Partition function of an Ising antiferromagnet on the tesseract

Spins σ = ±1 on sites a to p have H = −ΣJσσ′ over 32 bonds.
J = −1: ab, ac, ae, ai, bd, bj, cd, cg, ck, dh, ef, em, fh, fn, gh, go, hp, ij, ik, jn, kl, lp, mn, mo
J = −2: bf, dl, eg, im, jl, ko, np, op
Bound ln Z at kT = 2.

Bounds are rounded outwards (lower ones down, upper ones up), and the gaps between them come from the printed numbers.

As a trial state, keep only the tree ae, bd, bf, cg, dl, eg, go, hp, im, jl, ko, lp, mo, np, op. Correlations multiply along it, with t₁ = tanh(1/2) = 0.4621 and t₂ = tanh(1) = 0.7616, so the other bonds' J⟨σσ⟩ are: ab via egopld, t₁⁴t₂³; ac via eg, t₁²t₂; ai via egom, t₁³t₂²; bj via dl, t₁t₂²; cd via gopl, t₁³t₂²; ck via go, t₁²t₂; dh via lp, t₁²t₂; ef via gopldb, t₁³t₂⁴; em via go, t₁²t₂; fh via bdlp, t₁³t₂²; fn via bdlp, t₁²t₂³; gh via op, t₁²t₂; ij via mopl, t₁²t₂³; ik via mo, t₁t₂²; jn via lp, t₁t₂²; kl via op, t₁t₂²; mn via op, t₁t₂². Gibbs–Bogoliubov adds (5t₁²t₂ + 5t₁t₂² + 3t₁³t₂² + 2t₁²t₂³ + t₁⁴t₂³ + t₁³t₂⁴)/T to 16 ln 2 + 7 ln cosh(1/2) + 8 ln cosh(1), so ln Z ≥ 16.684. Retuning the tree's correlations gives 20.790, with lp moving most, to −0.9999.

If a random tree contains each bond with probability ρ, then H is the mean of tree models with couplings J/ρ, and convexity bounds ln Z from above. With the three trees
ac, ai, bf, dl, ef, eg, em, gh, ij, im, jl, kl, ko, lp, np
ae, bf, bj, cg, ck, dh, eg, fh, fn, ik, im, jl, mn, np, op
ab, bd, bf, cd, dl, eg, go, hp, im, jl, jn, ko, mo, np, op
equally likely, ln Z ≤ 16 ln 2 + 10 ln cosh(3/2) + 5 ln cosh(1) ≤ 21.814. Weighting all spanning trees by Π|J| makes ρ = |J| times the effective resistance: it runs from about 0.37 on lp to about 0.63 on im. The unrounded values give 21.777.

Any n sites can hold Σρ ≤ n − 1, and within that limit the best ρ evens out |J|/ρ. The densest part is the whole graph, with Σ|J| = 40 for 15 tree bonds. So ln Z ≤ 16 ln 2 + 15 ln cosh(4/3) ≤ 21.701, whatever the signs.

Splitting Z by the relative signs of some spins merges them into one, which feels the sum of their fields. Each line bounds one branch's ln Z with its own best ρ, after any constant ΣJσσ′/T among the merged spins.
d = j: field −2b − c − h − i − 4l − n; 15 ln 2 + ln cosh(2) + 13 ln cosh(18/13) ≤ 21.502
d = −j: field −c − h + i + n; 15 ln 2 + 13 ln cosh(16/13) + ln cosh(1) ≤ 18.885
d = j = f: field −4b − c − e − 2h − i − 4l − 2n; 14 ln 2 + 2 ln cosh(2) + 11 ln cosh(16/11) ≤ 21.3135
d = j = −f: field −c + e − i − 4l; 14 ln 2 + ln cosh(2) + 10 ln cosh(5/4) + ln cosh(1) + ln cosh(1/2) ≤ 17.9404
d = −j = f: field −2b − c − e − 2h + i; 14 ln 2 + 12 ln cosh(5/4) + ln cosh(1) ≤ 17.7668
d = −j = −f: field 2b − c + e + i + 2n; 14 ln 2 + 11 ln cosh(14/11) + 2 ln cosh(1) ≤ 17.7777
d = j = f = a: field −5b − 2c − 2e − 2h − 2i − 4l − 2n; 13 ln 2 + ln cosh(5/2) + ln cosh(2) + 10 ln cosh(31/20) ≤ 21.159
d = j = f = −a: field −3b − 2h − 4l − 2n; 13 ln 2 + ln cosh(2) + ln cosh(3/2) + 3 ln cosh(4/3) + 6 ln cosh(5/4) + ln cosh(1) ≤ 17.562
d = j = −f = a: field −b − 2c − 2i − 4l; 13 ln 2 + ln cosh(2) + 7 ln cosh(9/7) + 2 ln cosh(5/4) + ln cosh(1) + ln cosh(1/2) ≤ 16.825
d = j = −f = −a: field b + 2e − 4l; 13 ln 2 + ln cosh(2) + 8 ln cosh(19/16) + 2 ln cosh(1) + ln cosh(1/2) ≤ 15.990
d = −j = f = a: field −3b − 2c − 2e − 2h; 13 ln 2 + ln cosh(3/2) + 10 ln cosh(5/4) + ln cosh(1) ≤ 16.658
d = −j = f = −a: field −b − 2h + 2i; 13 ln 2 + 9 ln cosh(7/6) + 2 ln cosh(1) + ln cosh(1/2) ≤ 15.094
d = −j = −f = a: field b − 2c + 2n; 13 ln 2 + 9 ln cosh(7/6) + 2 ln cosh(1) + ln cosh(1/2) ≤ 15.094
d = −j = −f = −a: field 3b + 2e + 2i + 2n; 13 ln 2 + ln cosh(3/2) + 8 ln cosh(21/16) + 3 ln cosh(1) ≤ 16.683
The table sums Z over these branches and those of further splits, giving each its own retuned tree for the lower bound. The spins are picked greedily for the upper bound, in an untimed search. Gaps are relative to ln Z − 16 ln 2, which by enumeration is 9.767.
spins merged | ln Z ≥ | ln Z ≤ | gap | time
dj | 20.822 | 21.573 | 7.7% | 0.2 s
djf | 20.835 | 21.402 | 5.8% | 0.3 s
djfa | 20.841 | 21.230 | 4.0% | 0.6 s
djfam | 20.845 | 21.119 | 2.8% | 1 s
djfamg | 20.851 | 20.995 | 1.5% | 2 s
djfamgp | 20.854 | 20.906 | 0.53% | 3 s
djfamgpk | 20.857 | 20.858 | 0.010% | 0.5 s

Of 24 rings of 4 bonds, none is frustrated. Enumeration gives the levels −40 (×2), −32 (×6), −30 (×20), −28 (×14), … and ln Z = 20.857. Bethe's choice ρ = 1 gives 17.443, which the bounds already show to be too low. At other temperatures, without branching, ln Z is bounded as follows.
T | tree ≥ | exact | reweighted ≤
8 | 11.40 | 11.54 | 11.91
4 | 12.44 | 13.08 | 14.21
1 | 40.69 | 40.69 | 40.77
1/2 | 80.69 | 80.69 | 80.70